Bound states of a network with eight attractive vertices and three leads

The wires are AC, CD, CF, DE, DG, EI, HI of length 1; AB, BJ, FH, GJ of length 2. Half-infinite leads start at D (two of them) and I. A continuous ψ has the energy ∫ψ′² + Σαψ(vertex)², with α = −3 at A, B and G; α = −2 at C, F, H, I and J; α = 2 at D and E. Count the levels λ = −κ² below the continuum, and bound them.

Bounds on λ and κ are rounded outwards (lower ones down, upper ones up), and for the supersolution κ coth κℓ is rounded down and κ/sinh κℓ up. Percentages and factors come from the printed bounds, and are rounded up.

For given vertex values, named after the vertices, the least energy is approached with ψ linear on the wires and nearly constant on the leads:

−3A²/2 − 2B² + C² + 5D² + 4E² − F²/2 − 3G²/2 − H²/2 − J² − AB − 2AC − BJ − 2CD − 2CF − 2DE − 2DG − 2EI − FH − GJ − 2HI
= −(3/2)(A + B/3 + 2C/3)² − (11/6)(B − 2C/11 + 3J/11)² + 4(E − D/4 − I/4)² − (1/2)(F + 2C + H)² − (3/2)(G + 2D/3 + J/3)² − (1/4)(I + D + 4H)² + 4(H + C/4 + D/4)² + (153/44)(C − 55D/153 − 4J/153)² + (760/153)(D + 23J/380)² − (409/570)J².

With six negative squares, there are exactly six negative levels.

Cutting every wire at its midpoint lowers all levels, and forcing ψ = 0 at a vertex's neighbours raises the lowest. Either way, each attractive vertex is left at the centre of a star, whose κ solves one equation.

vertex | cut star | pinned star
A, G | κ[tanh(κ/2) + tanh(κ)] = 3, κ ≤ 1.803 | κ[coth(κ) + coth(2κ)] = 3, κ ≥ 1.4
B | κ[2 tanh(κ)] = 3, κ ≤ 1.622 | κ[2 coth(2κ)] = 3, κ ≥ 1.49
C | κ[3 tanh(κ/2)] = 2, κ ≤ 1.223 | unbound: Σ1/ℓ = 3 ≥ 2
F, H | κ[tanh(κ/2) + tanh(κ)] = 2, κ ≤ 1.362 | κ[coth(κ) + coth(2κ)] = 2, κ ≥ 0.742
I | κ[1 + 2 tanh(κ/2)] = 2, κ ≤ 1.028 | unbound: Σ1/ℓ = 2 ≥ 2
J | κ[2 tanh(κ)] = 2, κ ≤ 1.2 | κ[2 coth(2κ)] = 2, κ ≥ 0.957

So −3.26 ≤ λ₁ ≤ −2.22.

For given vertex values, the least energy plus κ²∫ψ² is a quadratic form. Its matrix Q has the diagonal α + κ×(leads) + Σκ coth κℓ and the off-diagonals −κ/sinh κℓ. At κ = 1.58, (κ coth κℓ, κ/sinh κℓ) is (1.720, 0.680) for ℓ = 1; (1.585, 0.135) for ℓ = 2. Rounded down and applied to (50, 46, 13, 2, 1, 7, 8, 2, 1, 7), Q gives

A: 0.305×50 − 0.135×46 − 0.680×13 = 0.2
B: 0.170×46 − 0.135×(50 + 7) = 0.125
C: 3.160×13 − 0.680×(50 + 2 + 7) = 0.96
D: 10.320×2 − 0.680×(13 + 1 + 8) = 5.68
E: 5.440×1 − 0.680×(2 + 1) = 3.4
F: 1.305×7 − 0.680×13 − 0.135×2 = 0.025
G: 0.305×8 − 0.680×2 − 0.135×7 = 0.135
H: 1.305×2 − 0.135×7 − 0.680×1 = 0.985
I: 3.020×1 − 0.680×(1 + 2) = 0.98
J: 1.170×7 − 0.135×(46 + 8) = 0.9

Such a positive vector with no negative row (a supersolution) makes Q positive semidefinite, so λ₁ ≥ −2.4964. In general Q has one negative pivot for each level below −κ². Take the pivots from A to J.

At κ = 1.576 they are 0.299, 0.102, 0.672, 9.61, 5.39, 0.558, 0.246, 1.27, 2.55, 0.193, and at 1.575 the negative one is J's −0.059, so −2.4838 ≤ λ₁ ≤ −2.4806.
At κ = 1.453 they are 0.083, −0.383, 1.62, 9.45, 5.19, 0.752, 0.027, 1.05, 2.10, 0.042, and at 1.452 the negative ones are B's −0.39 and J's −0.012, so −2.1113 ≤ λ₂ ≤ −2.1083.
At κ = 1.432 they are 0.047, −0.694, 0.906, 9.10, 5.15, 0.429, −0.017, 1.00, 2.03, 0.058, and at 1.431 the negative ones are B's −0.72, G's −0.020 and J's −0.21, so −2.0507 ≤ λ₃ ≤ −2.0477.
At κ = 1.124 they are −0.461, −0.576, 3.93, 8.25, 4.70, 0.365, −0.544, 0.381, 0.0044, 0.193, and at 1.123 the negative ones are A's −0.46, B's −0.58, G's −0.55 and I's −0.012, so −1.2634 ≤ λ₄ ≤ −1.2611.
At κ = 0.852 they are −0.859, −1.06, 2.72, 7.11, 4.35, −0.161, −0.964, 0.784, 0.156, 0.0025, and at 0.851 the negative ones are A's −0.86, B's −1.1, F's −0.16, G's −0.97 and J's −0.00075, so −0.7260 ≤ λ₅ ≤ −0.7242.
At κ = 0.826 they are −0.893, −1.10, 2.65, 7.00, 4.32, −0.209, −1.00, 0.627, −0.167, 0.0012, and at 0.825 the negative ones are A's −0.89, B's −1.1, F's −0.21, G's −1.0, I's −0.18 and J's −0.0017, so −0.6823 ≤ λ₆ ≤ −0.6806.

Against those upper bounds, κ² of the deepest cut stars overstates the binding energies by at most 32%, 55%, 29%, 48%, a factor of 2.6 and a factor of 2.2, and the supersolution, with κ set just above the numerical ground state's, overstates the first by at most 0.64%.